A wire network of eight cells at flux 3/10 per square

· · 1 · ·
· 2 1 1 ·
3 2 4 5 6
7 8 4 6 6

Equal digits mark the unit squares of one cell, and thin wires follow the cells' outlines. With f = 3/10 flux quanta per square, bound the lowest eigenvalue λ of (−i d/ds − a)², where a is the vector potential along a wire and junctions are Kirchhoff. In a superconductor, λ sets the Little–Parks shift of Tc.

Bounds are rounded outwards (lower ones down, upper ones up). Percentages come from the printed bounds.

From the picture's lower left corner, the junctions are at A(2, 3), B(1, 2), C(2, 2), D(3, 2), E(4, 2), F(0, 1), G(1, 1), H(2, 1), I(3, 1), J(1, 0), K(2, 0), L(3, 0). A ring of length P whose flux is δ from an integer costs at least (2πδ/P)². Share out each wire's kinetic energy among rings:

cells enclosed | wires | P | flux | level | share | share×level ≥
2 | AB AC BG CH GH | 6 | 3/5 | 4π²/225 | 1/10 | 0.0175
3 | BF BG FG | 4 | 3/10 | 9π²/400 | 1/5 | 0.0444
6 | EI EL IL | 8 | 9/10 | π²/1600 | 1/10 | 0.0006
7 | FG FJ GJ | 4 | 3/10 | 9π²/400 | 1/10 | 0.0222
8 | GH GJ HK JK | 4 | 3/10 | 9π²/400 | 1/10 | 0.0222
1, 2 | AB AE BG CD CH DE GH | 12 | 3/2 | π²/144 | 2/5 | 0.0274
1, 4 | AC AE CH DE DI HK IL KL | 12 | 3/2 | π²/144 | 1/10 | 0.0068
4, 6 | CD CH DI EI EL HK KL | 12 | 3/2 | π²/144 | 2/5 | 0.0274
5, 6 | DE DI EL IL | 8 | 6/5 | π²/400 | 2/5 | 0.0098
7, 8 | FG FJ GH HK JK | 6 | 3/5 | 4π²/225 | 1/10 | 0.0175
2, 4, 5 | AB AC BG CD DE EI GH HK IL KL | 12 | 3/2 | π²/144 | 1/10 | 0.0068
2, 4, 8 | AB AC BG CD DI GJ IL JK KL | 10 | 3/2 | π²/100 | 1/10 | 0.0098
1, 2, 4, 5 | AB AE BG EI GH HK IL KL | 14 | 12/5 | 4π²/1225 | 1/10 | 0.0032
1, 2, 3, 4, 5, 6 | AB AE BF EL FG GH HK KL | 18 | 18/5 | 4π²/2025 | 1/10 | 0.0019
1, 2, 3, 4, 5, 7, 8 | AB AE BF EI FJ IL JK KL | 16 | 33/10 | 9π²/6400 | 1/10 | 0.0013

No wire's shares may exceed 1 in all, and each wire collects share×level from every ring through it. The phase θ is for later.

wire | cells beside it | ℓ | θ = 2πf∫x dy | share used | cost per probability
AB | 2 | 2 | −3π/5 | 1 | 0.0175 + 0.0274 + 0.0068 + 0.0098 + 0.0032 + 0.0019 + 0.0013 = 0.0679
AC | 1, 2 | 1 | −6π/5 | 2/5 | 0.0175 + 0.0068 + 0.0068 + 0.0098 = 0.0409
AE | 1 | 5 | −3π | 4/5 | 0.0274 + 0.0068 + 0.0032 + 0.0019 + 0.0013 = 0.0406
BF | 3 | 2 | 0 | 2/5 | 0.0444 + 0.0019 + 0.0013 = 0.0476
BG | 2, 3 | 1 | −3π/5 | 1 | 0.0175 + 0.0444 + 0.0274 + 0.0068 + 0.0098 + 0.0032 = 0.1091
CD | 1, 4 | 1 | 0 | 1 | 0.0274 + 0.0274 + 0.0068 + 0.0098 = 0.0714
CH | 2, 4 | 1 | −6π/5 | 1 | 0.0175 + 0.0274 + 0.0068 + 0.0274 = 0.0791
DE | 1, 5 | 1 | 0 | 1 | 0.0274 + 0.0068 + 0.0098 + 0.0068 = 0.0508
DI | 4, 5 | 1 | −9π/5 | 1 | 0.0068 + 0.0274 + 0.0098 + 0.0098 = 0.0538
EI | 5, 6 | 2 | −12π/5 | 4/5 | 0.0006 + 0.0274 + 0.0068 + 0.0032 + 0.0013 = 0.0393
EL | 6 | 5 | −6π | 1 | 0.0006 + 0.0274 + 0.0098 + 0.0019 = 0.0397
FG | 3, 7 | 1 | 0 | 1/2 | 0.0444 + 0.0222 + 0.0175 + 0.0019 = 0.0860
FJ | 7 | 2 | 0 | 3/10 | 0.0222 + 0.0175 + 0.0013 = 0.0410
GH | 2, 8 | 1 | 0 | 1 | 0.0175 + 0.0222 + 0.0274 + 0.0175 + 0.0068 + 0.0032 + 0.0019 = 0.0965
GJ | 7, 8 | 1 | −3π/5 | 3/10 | 0.0222 + 0.0222 + 0.0098 = 0.0542
HK | 4, 8 | 1 | −6π/5 | 1 | 0.0222 + 0.0068 + 0.0274 + 0.0175 + 0.0068 + 0.0032 + 0.0019 = 0.0858
IL | 4, 6 | 1 | −9π/5 | 1 | 0.0006 + 0.0068 + 0.0098 + 0.0068 + 0.0098 + 0.0032 + 0.0013 = 0.0383
JK | 8 | 1 | 0 | 2/5 | 0.0222 + 0.0175 + 0.0098 + 0.0013 = 0.0508
KL | 4 | 1 | 0 | 1 | 0.0068 + 0.0274 + 0.0068 + 0.0098 + 0.0032 + 0.0019 + 0.0013 = 0.0572

The cheapest wire bounds the whole, so λ ≥ 0.0383, set by IL. From above, London's trial state has constant modulus. If its phase winds (1, 1, 0, 1, 0, 1, 0, 0) times around the cells, its loop currents 2πj obey Kirchhoff's equations, with lengths as resistances and winding − flux as the source:

8j₁ − j₂ − j₄ − j₅ = 1 − 9/10
−j₁ + 6j₂ − j₃ − j₄ − j₈ = 1 − 3/5
−j₂ + 4j₃ − j₇ = −3/10
−j₁ − j₂ + 6j₄ − j₅ − j₆ − j₈ = 1 − 3/5
−j₁ − j₄ + 4j₅ − 2j₆ = −3/10
−j₄ − 2j₅ + 8j₆ = 1 − 9/10
−j₃ + 4j₇ − j₈ = −3/10
−j₂ − j₄ − j₇ + 4j₈ = −3/10

Thus j ≈ (0.01970, 0.05162, −0.09136, 0.05818, −0.05216, 0.00673, −0.11704, −0.07681), and Σj×(right side) ≈ 0.14777. Times 4π², over the total length 31, this gives λ ≤ 0.1882. The windings (1, 1, 0, 1, 0, 1, 1, 0) give the next-lowest value, 0.2624.

Solving on each wire gives an exact count. The levels below k² number Σ⌊kℓ/π⌋ plus the negative pivots of the Hermitian matrix with diagonal Σ cot kℓ and off-diagonals −Σexp(iθ)/sin kℓ.

Here every kℓ is below π, so only the pivots count.

k | pivots, A to L | count
0.3131 | 4.48, 5.20, 6.62, 7.67, 2.46, 5.24, 8.30, 5.86, 4.21, 5.93, 5.79, 0.0026 | 0
0.3132 | 4.47, 5.20, 6.61, 7.67, 2.46, 5.24, 8.29, 5.85, 4.20, 5.93, 5.79, −0.0044 | 1

The count gives 0.098031 ≤ λ ≤ 0.098095. The rings reach 39% of that upper bound, and London's exceeds it by 92%.

The three methods at this and other fields:

flux f | rings' bound, best shares | λ | London's bound | windings
1/16 | 0.0287 | 0.0560 to 0.0561 | 0.0589 | (0, 0, 0, 0, 0, 0, 0, 0)
1/8 | 0.0660 | 0.132 to 0.133 | 0.176 | (1, 0, 0, 0, 0, 1, 0, 0)
3/16 | 0.0769 | 0.142 to 0.143 | 0.195 | (1, 1, 0, 0, 0, 1, 0, 0)
1/4 | 0.0509 | 0.108 to 0.109 | 0.218 | (1, 1, 0, 0, 0, 1, 0, 0)
3/10 | 0.0406 | 0.098031 to 0.098095 | 0.189 | (1, 1, 0, 1, 0, 1, 0, 0)
3/8 | 0.0676 | 0.127 to 0.128 | 0.234 | (1, 1, 0, 1, 0, 1, 1, 0)
1/2 | 0.0963 | 0.169 to 0.170 | 0.312 | (2, 1, 0, 1, 0, 2, 1, 0)